The kinetic energy of isocyanuric acid from energy bounds alone

Isocyanuric acid, C₃H₃N₃O₃, is the planar ring NH–C(O)–NH–C(O)–NH–C(O), numbered 1 to 6 in that order, with O7 on C2, O8 on C4 and O9 on C6. The ring atoms lie on a circle in the yz plane, with z pointing from its centre to N1 and numbers increasing from +z towards +y, and outside bonds are radial. Its bonds, and their symmetric copies, are N1–C2 = 1.39, C2–O7 = 1.21 and N–H = 1.01 Å. Ĥ is the Coulomb Hamiltonian of 12 π electrons (54 more are frozen) in 9 orbitals: π₁² π₂² π₃² π₄² π₅² π₆² of Hartree–Fock (RHF) in cc-pVDZ, and the 3 virtual π combinations closest to the STO-3G space. Its rounded integrals define a finite-basis problem, not the continuum one. Energies are in mEh, with totals counted from E(RHF) = −503.417 Eh. The Fock levels are π₁ −710, π₂ −612, π₃ −612, π₄ −463, π₅ −463, π₆ −445, π₇ 215, π₈ 215 and π₉ 343. Percentages are uncertified weights of vectors in excitations i → a of the RHF determinant (only the largest are listed).

ψ is the lowest of 1292 ¹A₁ states (in C₂v), and A is the kinetic energy, ½Σp² over the 12 active electrons (in Eh). Operators are projected on these states. Enclose ⟨A⟩ in ψ from the concavity of the lowest energy of Ĥ + λA, using a sharp floor under the second level and these trial states, found anew at each λ in fixed orbitals: configuration interaction truncated by excitation rank. Bounds are rounded outwards. Widths are taken from the printed bounds; other table entries, intermediate steps and diagnostics use unrounded values.

As exceptions, the worked example's bounds on ⟨A⟩, its δ, each λ* and ratios quoted in the text come from the printed numbers. The Ritz bound U is rounded up, and Temple's L down.

Shell by shell, RHF gives 2×1.297 (π₁) + 2×1.578 (π₂) + 2×1.578 (π₃) + 2×1.940 (π₄) + 2×1.940 (π₅) + 2×2.122 (π₆) ≈ 20.91. A's spectrum lies between A₋ = 19.1 and A₊ = 30.1. With ψ as a trial state, the lowest ¹A₁ level of Ĥ + λ(A − 20.9) obeys E₀(λ) ≤ E₀(0) + λ(⟨A⟩ − 20.9). So ⟨A⟩ is enclosed by a Ritz bound U ≥ E₀(0) and Temple's L = E − σ²/(β − E) ≤ E₀(±λ), where E and σ are a trial state's mean energy and spread. β is the second level (at λ = 0, 53% π₆ → π₈) rounded down, and is proved by an untimed Cholesky factorization after lifting the lowest state. λ is in mEh per Eh.

CISDT (394 functions) has U = −59.8. At λ = 100, L = −87.49 − 63.595²/(424 + 87.49) ≈ −95.4, so ⟨A⟩ ≥ 20.9 + (−95.4 + 59.8)/100 ≈ 20.54. At λ = −50, L = −64.46 − 59.535²/(283 + 64.46) ≈ −74.7, so ⟨A⟩ ≤ 20.9 + (−59.8 + 74.7)/50 ≈ 21.20.
λ | E | σ | β | L | ⟨A⟩
−200 | −204.5 | 25.4 | −12 | −207.9 | ≤ 21.65
−100 | −85.9 | 47.6 | 206 | −93.7 | ≤ 21.24
−50 | −64.5 | 59.5 | 283 | −74.7 | ≤ 21.20
−20 | −59.9 | 64.0 | 321 | −70.7 | ≤ 21.45
−10 | −59.6 | 64.9 | 332 | −70.4 | ≤ 21.96
0 | −59.8 | 65.7 | 343 | −70.6 | –
20 | −61.8 | 66.5 | 363 | −72.3 | ≥ 20.27
50 | −68.4 | 66.4 | 390 | −78.0 | ≥ 20.53
100 | −87.5 | 63.6 | 424 | −95.4 | ≥ 20.54
200 | −150.1 | 55.3 | 457 | −155.1 | ≥ 20.42
500 | −458.7 | 52.9 | 424 | −461.9 | ≥ 20.09

Summed over excited states, the uncertified curvature −E₀″(0) is χ = 2×0.225²/438 (39% π₅ → π₈) + 2×0.896²/557 (37% π₃ → π₈) + 2×0.454²/771 (28% π₁ → π₉) + 2×0.504²/1109 (7.8% π₂ π₃ → π₇ π₈) + … ≈ 0.00511. If the uncertainty δ = U − L(0) = 10.8 and χ stayed constant, ±λ would give a width of 2δ/λ + χλ, which is least, 0.66, at λ* = √(21.6/0.00511) ≈ 65. Of the actual 0.66, rounding aside, about 55% comes from curvature, 35% from the errors of L and the rest from the error of U.

For each trial space, trying round λ in a range set by λ*, the excitation gap and A's spread, and with the width in units of 0.0594, the distance from RHF's 20.9098 to the uncertified true 20.8504:
trial | dimension | ms each | δ | λ* | best λ tried | lower | upper | width
RHF | 1 | <0.1 | 190 | 270 | 200, −100 | 19.1 | 25.2 | 100
CISD | 102 | 0.8 | 12 | 69 | ±50 | 20.48 | 21.31 | 14
CISDT | 394 | 8 | 11 | 65 | 100, −50 | 20.54 | 21.20 | 11
CISDTQ | 879 | 82 | 0.19 | 8.6 | ±10 | 20.806 | 20.896 | 1.5
CISDTQ5 | 1197 | 180 | 0.13 | 7.1 | 10, −5 | 20.812 | 20.889 | 1.3

From CISDT to CISDTQ5, δ shrinks 85-fold and the width 8.6-fold. The RHF value, 20.9098, is first excluded by CISDTQ, and CISDTQ5 proves that correlation in this space lowers ⟨A⟩ by 0.020 to 0.098 Eh. Of the uncertified shift, −0.059, changes of occupation (chiefly π₂ −0.022, π₆ −0.028, π₇ +0.046, π₈ +0.046 and π₉ +0.031) supply 0.119. The other −0.178 is off-diagonal, A_pq times the density matrix, with its largest terms from π₂–π₇ (2×0.589×(−0.0423) ≈ −0.050), π₃–π₈ (2×0.589×(−0.0423) ≈ −0.050) and π₁–π₉ (2×0.533×(−0.0250) ≈ −0.027).